16 repelling beads joined by 24 springs into a 4×4 grid

Classical beads a to p move in a plane. Each of the springs ab, ah, bc, bg, cd, cf, de, ef, el, fg, fk, gh, gj, hi, ij, ip, jk, jo, kl, kn, lm, mn, no, op has the energy r²/2, and each of the 120 pairs of beads adds 1/r, r being their distance. Springs can cross. Enclose the lowest energy E₀.

Bounds are rounded outwards (lower ones down, upper ones up), the best c down, and energies in other dimensions up. Gaps come from the printed bounds.

For any w > 0, 1/r ≥ m(w) − wr²/2 with m = (3/2)w^(1/3), and equality at w = 1/r³. Giving each pair a weight w leaves Σ m(w) plus a quadratic form in the positions, with the matrix Ω = L − L(w), where L is the springs' graph Laplacian and L(w) that of the weights. So Ω ⪰ 0 proves E₀ ≥ Σ m(w).

Equal weights. The degrees are 2, 3, 3, 2, 3, 4, 4, 3, 3, 4, 4, 3, 2, 3, 3, 2, and det(λ − L) = λ(λ − 2)²(λ − 4)³(λ² − 4λ + 2)²(λ² − 8λ + 8)(λ² − 8λ + 14)². Its lowest nonzero root, 0.5858, must cover the eigenvalue 16w of L(w), so w = 0.03661 (rounded down) and E₀ ≥ 59.76.

Paths. There are 24, 34, 32, 20, 8, 2 pairs at graph distances D = 1, 2, 3, 4, 5, 6. Try w = c/D³. By Cauchy–Schwarz a pair's r² is at most D times the sum of r² along a shortest path, so it loads each spring there by c/D², shared equally among such paths. The loads, divided by c, are
fg fk gj jk: 1 + 4/4 + (19/3)/9 + (31/6)/16 + (12/5)/25 + (3/5)/36 = 3.1393
bg cf ef gh ij jo kl kn: 1 + 3/4 + (13/3)/9 + (23/6)/16 + (9/5)/25 + (9/20)/36 = 2.5556
bc el hi no: 1 + 3/4 + (11/3)/9 + (17/6)/16 + (8/5)/25 + (2/5)/36 = 2.4096
ab ah cd de ip lm mn op: 1 + 2/4 + (8/3)/9 + (13/6)/16 + (6/5)/25 + (11/20)/36 = 1.995
Loads up to 1 keep Ω ⪰ 0, so c ≈ 0.3185. The unrounded c gives m ≈ 1.0244, 0.5122, 0.3415, 0.2561, 0.2049, 0.1707 and E₀ ≥ 60.03. Testing Ω directly allows c = 0.4921, for 69.39.

Free weights. E is convex in the Gram matrix of the beads, so its minimum in 15 dimensions is easy to find, and its unrounded distances give the best w, here rounded down.
pairs | D | r | w | m
ab ah cd de ip lm mn op | 1 | 1.325 | 0.429 | 1.1313
bc el hi no | 1 | 1.493 | 0.3 | 1.0041
bg cf ef gh ij jo kl kn | 1 | 1.377 | 0.383 | 1.0893
fg fk gj jk | 1 | 1.544 | 0.271 | 0.9707
ac ai bd dl em hp mo np | 2 | 2.817 | 0.0447 | 0.5323
ag df jp km | 2 | 1.834 | 0.162 | 0.8177
bf cg ek fl gi hj jn ko | 2 | 2.050 | 0.116 | 0.7315
bh ce io ln | 2 | 1.983 | 0.128 | 0.7560
bj ck eg fh fn go ik jl | 2 | 2.921 | 0.0401 | 0.5134
fj gk | 2 | 2.184 | 0.0959 | 0.6866
ad ap dm mp | 3 | 4.138 | 0.0141 | 0.3624
af aj dg dk fm gp jm kp | 3 | 3.123 | 0.0328 | 0.4802
be bi ch cl en ho in lo | 3 | 3.217 | 0.03 | 0.4661
bk cj ej fi fo gl gn hk | 3 | 3.292 | 0.028 | 0.4555
bo cn eh il | 3 | 4.297 | 0.0125 | 0.3481
ae ao bp cm dh dn im lp | 4 | 4.421 | 0.0115 | 0.3386
ak dj fp gm | 4 | 4.018 | 0.0154 | 0.3732
bl ci eo hn | 4 | 4.094 | 0.0145 | 0.3658
bn co ei hl | 4 | 4.549 | 0.0106 | 0.3295
al an bm cp di do ep hm | 5 | 5.071 | 0.00766 | 0.2957
am dp | 6 | 5.853 | 0.00498 | 0.2562
Ω has the diagonal 0.738, 1.414, 1.414, 0.738, 1.414, 1.985, 1.985, 1.414, 1.414, 1.985, 1.985, 1.414, 0.738, 1.414, 1.414, 0.738, and exact elimination finds only the positive pivots 0.738, 0.973, 0.957, 0.437, 0.844, 1.06, 1.03, 0.400, 0.748, 0.828, 0.745, 0.02, 0.324, 0.245, 0.02. So E₀ ≥ 71.466. Weights of 14 digits (0.03 s) give 71.502503, and with the best of 150 descents in 2D,
71.502503 ≤ E₀ ≤ 71.502504.

Relative to the upper bound, the gap is 16% with equal weights, 16% with paths, 3.0% with the best c and under 0.0001% with free weights. The relaxed optimum spans 2 dimensions (numerically), with Σx² = 40.2, 40.2 along its principal axes. In 1D the best found is 109.074.